# Decoupling the two spins with squares of Cholesky vectors: one C–C π bond and two lone pairs of the anion CC(C)=C1[CH-]S1 with its C1–C2–C4–S dihedral at 135°

The anion C₅H₇S⁻ (SMILES CC(C)=C1[CH-]S1, with its heavy atoms numbered from the left), turned about its C2–C4 bond so that the dihedral C1–C2–C4–S is 135° (from 174°). Bond lengths in Å: C2–C4 1.33. We keep 6 electrons in 4 localized RHF/6-31G orbitals, and freeze the other 48. Filled in the mean field: 1 = π(C2–C4), 2 = sp(C5), 3 = p(S). Empty: 4 = π*(C2–C4). The exchange integrals (pq|pq) listed below are rounded up, to keep the repulsion positive.

H = Σ h_pq E_pq + ½ Σ (pq|rs) (E_pq E_rs − δ_qr E_ps), where E_pq = a†_p↑ a_q↑ + a†_p↓ a_q↓. It is defined by these rounded integrals, in units of 5 millihartree, with h_pq = h_qp and (pq|rs) = (qp|rs) = (rs|pq). Any others are zero.
h11 = −303, h22 = −340, h33 = −296, h44 = −259, h12 = −22, h13 = −13, h14 = 28, h23 = −14, h24 = −4, h34 = 5
(11|11) = 92, (11|22) = 47, (11|33) = 41, (11|44) = 88, (22|22) = 117, (22|33) = 46, (22|44) = 62, (33|33) = 91, (33|44) = 47, (44|44) = 96
(12|12) = 3, (13|13) = 1, (14|14) = 24, (23|23) = 1, (24|24) = 11, (34|34) = 2
(11|12) = −1, (11|14) = 6, (11|23) = 2, (11|24) = −12, (11|34) = −6, (22|12) = 3, (22|13) = 2, (22|14) = −10, (22|23) = −1, (22|24) = 20, (22|34) = −2, (33|12) = 3, (33|13) = 1, (33|14) = −7, (33|34) = 6, (44|12) = 3, (44|13) = 1, (44|14) = −7, (44|23) = 2, (44|24) = −9, (44|34) = −6
(12|13) = 1, (12|14) = −7, (13|14) = −3, (23|24) = −1, (24|34) = 1

Proved bounds are rounded outwards, and the gaps between them come from the printed numbers. Means, estimates and other approximate numbers below are rounded one at a time, so a list of them can miss its exact total in the last digit, and one that shows as zero may just be small. The bounds and gains that are used to compare choices come from unrounded coefficients, so a proof with rounded ones can differ from them. Choices that are combined are tuned again together, so their gains do not simply add.

The aim is to bound the lowest energy E of 6 electrons from below. Every level has a state with three electrons of each spin. One spin then has 4 states, against 16 for both together. So the plan is to pay for the repulsion between opposite spins with squares, and to solve what is left for each spin exactly.

## A trial state

H is small enough to diagonalize numerically, so we use the ground state and its energy to choose a short trial state, allowing up to seven configurations and 26 determinants in all. For an upper bound, mix these configurations, where |↑22↓⟩ means a†_1↑ a†_2↑ a†_2↓ a†_3↑ a†_3↓ a†_4↓ acting on the vacuum, and so on:
φ1 = |2220⟩
φ2 = |0222⟩
φ3 = |2022⟩
φ4 = |↑22↓⟩ − |↓22↑⟩
The determinant |2220⟩ has the energy −2·303 − 2·340 − 2·296 + 92 + 117 + 91 + 4·47 + 4·41 + 4·46 − 2·3 − 2·1 − 2·1 = −1052. By the Slater–Condon rules, the lower triangle of ⟨φi|H + 1052|φj⟩ is
φ1: 0
φ2: 24, 158
φ3: 11, 3, 265
φ4: 0, −26, 0, 194
Take ψ = 50 φ1 − 8 φ2 − 2 φ3 − φ4. Then ⟨ψ|H + 1052|ψ⟩ = −10354 and ⟨ψ|ψ⟩ = 2570, so E ≤ −1052 − 10354/2570 ≤ −1056.02.

## The repulsion between the spins

For one spin, let δn1 be the occupation of orbital 1 less its value in φ1, let T12 = a†_1 a_2 + a†_2 a_1, and so on, and let X_pq be δn_p for p = q and T_pq for p < q. Then
H = −568 + H↑ + H↓ + C, with C = Σ (pq|rs) X_pq↑ X_rs↓.
Here H↑ has all the terms that act only on up electrons, along with the mean field of the down electrons in φ1, and likewise H↓. Eliminate δn4, since the δn add up to zero, and factorize C by Cholesky's method, each time taking the largest remaining diagonal element among the T that excite φ1. With the vectors rounded, and their weights lowered to keep the rest positive,
C = 23.8 L1↑ L1↓ + 10.9 L2↑ L2↓ + 1.9 L3↑ L3↓ + C′
L1 = T14 + 0.54 δn1 − 0.13 δn2 − 0.29 T12 − 0.13 T13
L2 = T24 − 0.27 δn1 + 2.64 δn2 + 0.82 δn3 − 0.09 T23 + 0.09 T34
L3 = T34 + 0.14 δn1 + 0.74 δn2 + 5.86 δn3 + 0.05 T23 + 0.01 T24
Exact elimination shows that the matrix of C′ is positive too, so C′ is a sum of more such terms.

## The plain squares

The square (L↑ + L↓)² shows that L↑ L↓ ≥ −½ L↑² − ½ L↓². Using this for every term cancels the repulsion within each spin too, and leaves each spin the one-electron operator
F = −260.5 − 3 δn1 + 14 δn2 + 12.5 δn3 + 68.5 δn4 − 13 T12 − 7.5 T13 + 6.5 T14 − 12.5 T23 + 10 T24 + 3 T34
Its lowest eigenvalue, rounded down and checked in exact arithmetic, gives Onsager's bound, E ≥ −568 − 2·262.53 = −1093.06, which is about 37.04 below the upper bound. In φ1, each T_ia from a filled to an empty orbital has ⟨T_ia²⟩ = 1, so these squares have the mean Σ (ia|ia) = 24 + 11 + 2 = 37.

## Squares that nearly vanish

Let A be the anti-Hermitian partner of L, with a†_i a_a − a†_a a_i in place of each such T_ia, and no other terms. Then L + A annihilates φ1. For any w > 0 and any y,
w |L↑ + y A↑ + L↓/4w|² = ½ L↑ L↓ + w |L↑ + y A↑|² + L↓²/16w,
where |B|² = B†B, and the same square with the spins exchanged pays for the other half. The plain square has w = ¼ and y = 0. With y near 1, a larger w lowers φ1 less, but lowers the state that L excites more. Suppose that L has the weight K, and that the state excited by its first T lies Δ above φ1 in F. If nothing else mattered, the best values would be w = √(Δ² + K²)/4K and y = Δ/√(Δ² + K²), and would raise the bound by K + Δ − √(Δ² + K²).

That estimate takes each vector alone, and ignores all other states and terms. The last column is what each really adds to those above it, with every w and y tuned (computed, not proved).

| vector | K | Δ | estimated w | estimated gain | computed gain |
| --- | --- | --- | --- | --- | --- |
| L1 | 23.8 | 71.5 | 0.8 | 19.94 | 16.65 |
| L2 | 10.9 | 54.5 | 1.3 | 9.82 | 13.28 |
| L3 | 1.9 | 56 | 7.4 | 1.87 | 1.79 |

Treat L1, L2 and L3, and keep the plain squares for the rest. Each spin is then left with the matrix F − Σ K (w |L + y A|² + L²/16w − ½ L²). Rounding can spoil the best w and y, so for a proof we tune them three times, with different safety margins, and keep the best rounded set.
Tuning gives (w, y) = (0.57, 0.96) for L1, (w, y) = (0.46, 1.01) for L2 and (w, y) = (0.74, 0.84) for L3. With one spin's occupations written in a row, the diagonal elements of its matrix are then about
1110: −246.5, 1101: −230.6, 1011: −230.4, 0111: −233.6
Its lowest eigenvector has a weight of about 0.99 on the mean field, and its lowest eigenvalue is at least −246.74. So E ≥ −568 − 2·246.74 = −1061.48.

The lower bound is at most 5.46 below the upper bound. Evaluating each nonnegative part in ψ shows where that slack lies.

| part | slack |
| --- | --- |
| the squares for L1 | 0.98 |
| the squares for L2 | 2.43 |
| the squares for L3 | 0.39 |
| the plain squares for the rest of C | 0.55 |
| each spin's matrix, above its lowest eigenvalue | 1.11 |

## Recentring

Each spin can now move away from the mean field without paying for the repulsion between the two spins' displacements. To make it pay, measure each X from a new centre x. Then
C = Σ (pq|rs) [(X↑ − x)_pq (X↓ − x)_rs + x_pq (X↑ + X↓ − x)_rs].
Treat the first term as before, with the same A, and give each spin its own linear term and half of the constant. The best centres are the means of the X in the lowest state, or mixture of states, that results.

In the present eigenvector, the largest means are about −0.14 for T14, −0.16 for T24 and 0.07 for T34. A numerical search leads to the centres −0.04 for δn1, −0.03 for δn2, 0.07 for δn4, 0.06 for T12, −0.01 for T13, 0.01 for T23, −0.02 for T24 and 0.03 for T34.
Tuning gives (w, y) = (0.63, 0.93) for L1, (w, y) = (0.51, 0.96) for L2 and (w, y) = (0.89, 0.92) for L3. With one spin's occupations written in a row, the diagonal elements of its matrix are then about
1110: −246.2, 1101: −239.3, 1011: −228.1, 0111: −236.7
Its lowest eigenvector has a weight of about 0.89 on the mean field, and its lowest eigenvalue is at least −246.29. So E ≥ −568 − 2·246.29 = −1060.58.

The lower bound is at most 4.56 below the upper bound. Evaluating each nonnegative part in ψ shows where that slack lies.

| part | slack |
| --- | --- |
| the squares for L1 | 0.69 |
| the squares for L2 | 2.37 |
| the squares for L3 | 0.29 |
| the plain squares for the rest of C | 0.58 |
| each spin's matrix, above its lowest eigenvalue | 0.63 |

## Result

So −1060.58 ≤ E ≤ −1056.02 is proved for this Hamiltonian. The window is 4.56 wide (about 23 millihartree), against the 4.02 by which the upper bound lies below the mean-field determinant. Diagonalizing in floating point gives E ≈ −1056.17, which isn't part of the proof.

# The same method for 6 electrons in 4 orbitals of the anion CC(C)=C1[CH-]S1 with its C1–C2–C4–S dihedral at 110°

The anion C₅H₇S⁻ (SMILES CC(C)=C1[CH-]S1, with its heavy atoms numbered from the left), turned about its C2–C4 bond so that the dihedral C1–C2–C4–S is 110° (from 174°). Bond lengths in Å: C2–C4 1.33; C4–C5 1.40. We keep 6 electrons in 4 localized RHF/6-31G orbitals, and freeze the other 48. Filled in the mean field: 1 = π(C2–C4), 2 = sp(C4) − sp(C5), 3 = p(S). Empty: 4 = π*(C2–C4–C5). The exchange integrals (pq|pq) listed below are rounded up, to keep the repulsion positive.

H = Σ h_pq E_pq + ½ Σ (pq|rs) (E_pq E_rs − δ_qr E_ps), where E_pq = a†_p↑ a_q↑ + a†_p↓ a_q↓. It is defined by these rounded integrals, in millihartree, with h_pq = h_qp and (pq|rs) = (qp|rs) = (rs|pq). Any others are zero.
h11 = −1479, h22 = −1659, h33 = −1485, h44 = −1375, h12 = 76, h13 = −59, h14 = 109, h23 = 88, h24 = −12, h34 = 35
(11|11) = 465, (11|22) = 237, (11|33) = 199, (11|44) = 397, (22|22) = 519, (22|33) = 237, (22|44) = 356, (33|33) = 453, (33|44) = 246, (44|44) = 484
(12|12) = 10, (13|13) = 3, (14|14) = 84, (23|23) = 4, (24|24) = 70, (34|34) = 12
(11|12) = 6, (11|13) = −3, (11|14) = 47, (11|23) = −12, (11|24) = 57, (11|34) = −28, (22|12) = −8, (22|13) = 10, (22|14) = −53, (22|23) = 5, (22|24) = −87, (22|34) = −16, (33|12) = −12, (33|13) = 3, (33|14) = −31, (33|23) = 1, (33|24) = 6, (33|34) = 32, (44|12) = −21, (44|13) = 11, (44|14) = −52, (44|23) = −13, (44|24) = 39, (44|34) = −33
(12|13) = −4, (12|14) = 24, (12|23) = 3, (12|24) = −11, (12|34) = 2, (13|14) = −12, (13|23) = −1, (13|24) = 2, (13|34) = −2, (14|23) = 3, (14|24) = −5, (14|34) = 4, (23|24) = −10, (23|34) = 3, (24|34) = −7

The aim is to bound the lowest energy E of 6 electrons from below. Every level has a state with three electrons of each spin. One spin then has 4 states, against 16 for both together.

## A trial state

H is small enough to diagonalize numerically, so we use the ground state and its energy to choose a short trial state, allowing up to seven configurations and 26 determinants in all. For an upper bound, mix these configurations, where |↑22↓⟩ means a†_1↑ a†_2↑ a†_2↓ a†_3↑ a†_3↓ a†_4↓ acting on the vacuum, and so on:
φ1 = |2220⟩
φ2 = |0222⟩
φ3 = |2022⟩
φ4 = |↑22↓⟩ − |↓22↑⟩
The determinant |2220⟩ has the energy −2·1479 − 2·1659 − 2·1485 + 465 + 519 + 453 + 4·237 + 4·199 + 4·237 − 2·10 − 2·3 − 2·4 = −5151. By the Slater–Condon rules, the lower triangle of ⟨φi|H + 5151|φj⟩ is
φ1: 0
φ2: 84, 753
φ3: 70, 10, 1045
φ4: 2, −196, 22, 766
Take ψ = 50 φ1 − 6 φ2 − 3 φ3 − φ4. Then ⟨ψ|H + 5151|ψ⟩ = −36181 and ⟨ψ|ψ⟩ = 2547, so E ≤ −5151 − 36181/2547 ≤ −5165.2.

## The repulsion between the spins

For one spin, let δn1 be the occupation of orbital 1 less its value in φ1, let T12 = a†_1 a_2 + a†_2 a_1, and so on, and let X_pq be δn_p for p = q and T_pq for p < q. Then
H = −2783 + H↑ + H↓ + C, with C = Σ (pq|rs) X_pq↑ X_rs↓.
Eliminate δn4, since the δn add up to zero, and factorize C by Cholesky's method, each time taking the largest remaining diagonal element among the T that excite φ1. With the vectors rounded, and their weights lowered to keep the rest positive,
C = 83 L1↑ L1↓ + 69 L2↑ L2↓ + 11 L3↑ L3↓ + C′
L1 = T14 + 1.18 δn1 − 0.01 δn2 + 0.25 δn3 + 0.29 T12 − 0.14 T13 + 0.04 T23 − 0.06 T24 + 0.05 T34
L2 = T24 + 0.34 δn1 − 1.81 δn2 − 0.46 δn3 − 0.14 T12 + 0.02 T13 − 0.14 T23 − 0.1 T34
L3 = T34 + 0.22 δn1 + 0.41 δn2 + 5.48 δn3 − 0.02 T12 − 0.12 T13 − 0.01 T14 + 0.17 T23 + 0.01 T24
Exact elimination shows that the matrix of C′ is positive too, so C′ is a sum of more such terms.

## The plain squares

The square (L↑ + L↓)² shows that L↑ L↓ ≥ −½ L↑² − ½ L↓². Using this for every term cancels the repulsion within each spin too, and leaves each spin the one-electron operator
F = −1267 + 42 δn1 + 25.5 δn2 + 57 δn3 + 298 δn4 + 52 T12 − 42.5 T13 + 44 T14 + 78.5 T23 − 49.5 T24 + 22.5 T34
Its lowest eigenvalue, rounded down and checked in exact arithmetic, gives Onsager's bound, E ≥ −2783 − 2·1280.4 = −5343.8, which is about 178.6 below the upper bound. In φ1, each T_ia from a filled to an empty orbital has ⟨T_ia²⟩ = 1, so these squares have the mean Σ (ia|ia) = 84 + 70 + 12 = 166.

## Squares that nearly vanish

The last column is what each really adds to those above it, with every w and y tuned (computed, not proved).

| vector | K | Δ | estimated w | estimated gain | computed gain |
| --- | --- | --- | --- | --- | --- |
| L1 | 83 | 256 | 0.8 | 69.9 | 67.3 |
| L2 | 69 | 272.5 | 1.0 | 60.4 | 66.1 |
| L3 | 11 | 241 | 5.5 | 10.7 | 11.2 |

Treat L1, L2 and L3, and keep the plain squares for the rest.
Tuning gives (w, y) = (0.5, 1.05) for L1, (w, y) = (0.5, 1.01) for L2 and (w, y) = (0.56, 0.86) for L3. With one spin's occupations written in a row, the diagonal elements of its matrix are then about
1110: −1206, 1101: −1104, 1011: −1138, 0111: −1171
Its lowest eigenvector has a weight of about 0.07 on the mean field, and its lowest eigenvalue is at least −1208.5. So E ≥ −2783 − 2·1208.5 = −5200.

The lower bound is at most 34.8 below the upper bound.

| part | slack |
| --- | --- |
| the squares for L1 | 10.3 |
| the squares for L2 | 12.1 |
| the squares for L3 | 2.7 |
| the plain squares for the rest of C | 2.9 |
| each spin's matrix, above its lowest eigenvalue | 6.8 |

## Recentring

Each spin can now move away from the mean field without paying for the repulsion between the two spins' displacements. To make it pay, measure each X from a new centre x.

In the present eigenvector, the largest means are about −0.47 for δn1, 0.93 for δn4 and −0.88 for T12. A numerical search leads to the centres −0.03 for δn1, −0.03 for δn2, 0.06 for δn4, −0.06 for T12, −0.02 for T13, −0.01 for T14, −0.02 for T23 and 0.02 for T24.
Tuning gives (w, y) = (0.58, 0.95) for L1, (w, y) = (0.55, 0.95) for L2 and (w, y) = (0.67, 1.01) for L3. With one spin's occupations written in a row, the diagonal elements of its matrix are then about
1110: −1204, 1101: −1130, 1011: −1127, 0111: −1174
Its lowest eigenvector has a weight of about 0.99 on the mean field, and its lowest eigenvalue is at least −1204.1. So E ≥ −2783 − 2·1204.1 = −5191.2.

The lower bound is at most 26.0 below the upper bound.

| part | slack |
| --- | --- |
| the squares for L1 | 7.7 |
| the squares for L2 | 11.7 |
| the squares for L3 | 2.1 |
| the plain squares for the rest of C | 3.0 |
| each spin's matrix, above its lowest eigenvalue | 1.5 |

## Result

So −5191.2 ≤ E ≤ −5165.2 is proved for this Hamiltonian. The window is 26.0 millihartree wide, against the 14.2 by which the upper bound lies below the mean-field determinant. Diagonalizing in floating point gives E ≈ −5165.5, which isn't part of the proof.

# The same method for 6 electrons in 4 orbitals of the anion CC(C)=C1[CH-]S1 with its C1–C2–C4–S dihedral at 92°

The anion C₅H₇S⁻ (SMILES CC(C)=C1[CH-]S1, with its heavy atoms numbered from the left), turned about its C2–C4 bond so that the dihedral C1–C2–C4–S is 92° (from 174°). Bond lengths in Å: C2–C4 1.33; C4–C5 1.40. We keep 6 electrons in 4 localized RHF/6-31G orbitals, and freeze the other 48. Filled in the mean field: 1 = π(C2–C4), 2 = sp(C4) − sp(C5), 3 = p(S). Empty: 4 = π*(C4–C5). The exchange integrals (pq|pq) listed below are rounded up, to keep the repulsion positive.

H = Σ h_pq E_pq + ½ Σ (pq|rs) (E_pq E_rs − δ_qr E_ps), where E_pq = a†_p↑ a_q↑ + a†_p↓ a_q↓. It is defined by these rounded integrals, in millihartree, with h_pq = h_qp and (pq|rs) = (qp|rs) = (rs|pq). Any others are zero.
h11 = −1434, h22 = −1662, h33 = −1478, h44 = −1444, h12 = −26, h13 = 17, h14 = 39, h23 = 87, h24 = 37, h34 = −47
(11|11) = 477, (11|22) = 222, (11|33) = 195, (11|44) = 325, (22|22) = 515, (22|33) = 242, (22|44) = 396, (33|33) = 445, (33|44) = 265, (44|44) = 498
(12|12) = 4, (13|13) = 2, (14|14) = 19, (23|23) = 5, (24|24) = 104, (34|34) = 18
(11|12) = 6, (11|13) = 2, (11|14) = 31, (11|23) = −12, (11|24) = −52, (11|34) = 25, (22|12) = −3, (22|13) = −4, (22|14) = −29, (22|23) = 5, (22|24) = 83, (22|34) = 26, (33|12) = −1, (33|14) = −12, (33|23) = 2, (33|24) = −12, (33|34) = −37, (44|12) = 13, (44|13) = −7, (44|14) = −35, (44|23) = −17, (44|24) = −58, (44|34) = 43
(12|13) = −1, (12|14) = −4, (12|23) = −2, (12|24) = −12, (12|34) = 3, (13|14) = 3, (13|24) = 2, (13|34) = −1, (14|23) = 2, (14|24) = 5, (14|34) = −4, (23|24) = 16, (23|34) = −5, (24|34) = −10

The aim is to bound the lowest energy E of 6 electrons from below. Every level has a state with three electrons of each spin. One spin then has 4 states, against 16 for both together.

## A trial state

H is small enough to diagonalize numerically, so we use the ground state and its energy to choose a short trial state, allowing up to seven configurations and 26 determinants in all. For an upper bound, mix these configurations, where |2↑2↓⟩ means a†_1↑ a†_1↓ a†_2↑ a†_3↑ a†_3↓ a†_4↓ acting on the vacuum, and so on:
φ1 = |2220⟩
φ2 = |2022⟩
φ3 = |2↑2↓⟩ − |2↓2↑⟩
φ4 = |0222⟩
The determinant |2220⟩ has the energy −2·1434 − 2·1662 − 2·1478 + 477 + 515 + 445 + 4·222 + 4·195 + 4·242 − 2·4 − 2·2 − 2·5 = −5097. By the Slater–Condon rules, the lower triangle of ⟨φi|H + 5097|φj⟩ is
φ1: 0
φ2: 104, 867
φ3: 2, −280, 854
φ4: 19, 4, 8, 745
Take ψ = 50 φ1 − 7 φ2 − 2 φ3 − φ4. Then ⟨ψ|H + 5097|ψ⟩ = −36208 and ⟨ψ|ψ⟩ = 2558, so E ≤ −5097 − 36208/2558 ≤ −5111.1.

## The repulsion between the spins

For one spin, let δn1 be the occupation of orbital 1 less its value in φ1, let T12 = a†_1 a_2 + a†_2 a_1, and so on, and let X_pq be δn_p for p = q and T_pq for p < q. Then
H = −2755 + H↑ + H↓ + C, with C = Σ (pq|rs) X_pq↑ X_rs↓.
Eliminate δn4, since the δn add up to zero, and factorize C by Cholesky's method, each time taking the largest remaining diagonal element among the T that excite φ1. With the vectors rounded, and their weights lowered to keep the rest positive,
C = 103 L1↑ L1↓ + 18 L2↑ L2↓ + 16 L3↑ L3↓ + C′
L1 = T24 + 0.06 δn1 + 1.36 δn2 + 0.44 δn3 − 0.12 T12 + 0.02 T13 + 0.05 T14 + 0.15 T23 − 0.1 T34
L2 = T14 + 3.5 δn1 − 0.05 δn2 + 1.11 δn3 − 0.18 T12 + 0.15 T13 + 0.07 T23 − 0.01 T24 − 0.19 T34
L3 = T34 − 0.33 δn1 − 0.19 δn2 − 4.39 δn3 + 0.07 T12 − 0.02 T13 − 0.2 T23 + 0.02 T24
Exact elimination shows that the matrix of C′ is positive too, so C′ is a sum of more such terms.

## The plain squares

The square (L↑ + L↓)² shows that L↑ L↓ ≥ −½ L↑² − ½ L↓². Using this for every term cancels the repulsion within each spin too, and leaves each spin the one-electron operator
F = −1241.5 + 103 δn1 − 18 δn2 + 51 δn3 + 208.5 δn4 − 26 T12 + 15 T13 + 27.5 T14 + 79 T23 + 67 T24 − 31.5 T34
Its lowest eigenvalue, rounded down and checked in exact arithmetic, gives Onsager's bound, E ≥ −2755 − 2·1263.5 = −5282, which is about 170.9 below the upper bound. In φ1, each T_ia from a filled to an empty orbital has ⟨T_ia²⟩ = 1, so these squares have the mean Σ (ia|ia) = 19 + 104 + 18 = 141.

## Squares that nearly vanish

The last column is what each really adds to those above it, with every w and y tuned (computed, not proved).

| vector | K | Δ | estimated w | estimated gain | computed gain |
| --- | --- | --- | --- | --- | --- |
| L1 | 103 | 226.5 | 0.6 | 80.7 | 84.0 |
| L2 | 18 | 105.5 | 1.5 | 16.5 | 25.1 |
| L3 | 16 | 157.5 | 2.5 | 15.2 | 9.7 |

Treat L1, L2 and L3, and keep the plain squares for the rest.
Tuning gives (w, y) = (0.36, 1.09) for L1, (w, y) = (0.44, 1.01) for L2 and (w, y) = (0.32, 0.61) for L3. With one spin's occupations written in a row, the diagonal elements of its matrix are then about
1110: −1197, 1101: −1102, 1011: −1150, 0111: −1180
Its lowest eigenvector has a weight of about 0.87 on the mean field, and its lowest eigenvalue is at least −1204.1. So E ≥ −2755 − 2·1204.1 = −5163.2.

The lower bound is at most 52.1 below the upper bound.

| part | slack |
| --- | --- |
| the squares for L1 | 23.1 |
| the squares for L2 | 4.7 |
| the squares for L3 | 7.5 |
| the plain squares for the rest of C | 3.1 |
| each spin's matrix, above its lowest eigenvalue | 13.6 |
| rounding of the total and of the rows above | 0.1 |

## Recentring

Each spin can now move away from the mean field without paying for the repulsion between the two spins' displacements. To make it pay, measure each X from a new centre x.

In the present eigenvector, the largest means are about −0.13 for δn2, 0.13 for δn4 and −0.67 for T24. A numerical search leads to the centres −0.02 for δn1, −0.05 for δn2, −0.02 for δn3, 0.09 for δn4, 0.06 for T12, 0.04 for T13, −0.04 for T14, −0.07 for T23 and 0.02 for T34.
Tuning gives (w, y) = (0.47, 0.91) for L1, (w, y) = (0.49, 1.01) for L2 and (w, y) = (0.41, 1) for L3. With one spin's occupations written in a row, the diagonal elements of its matrix are then about
1110: −1193, 1101: −1093, 1011: −1142, 0111: −1167
Its lowest eigenvector has a weight of about 0.98 on the mean field, and its lowest eigenvalue is at least −1193.3. So E ≥ −2755 − 2·1193.3 = −5141.6.

The lower bound is at most 30.5 below the upper bound.

| part | slack |
| --- | --- |
| the squares for L1 | 14.6 |
| the squares for L2 | 5.0 |
| the squares for L3 | 5.4 |
| the plain squares for the rest of C | 3.2 |
| each spin's matrix, above its lowest eigenvalue | 2.2 |
| rounding of the total and of the rows above | 0.1 |

## Result

So −5141.6 ≤ E ≤ −5111.1 is proved for this Hamiltonian. The window is 30.5 millihartree wide, against the 14.1 by which the upper bound lies below the mean-field determinant. Diagonalizing in floating point gives E ≈ −5111.7, which isn't part of the proof.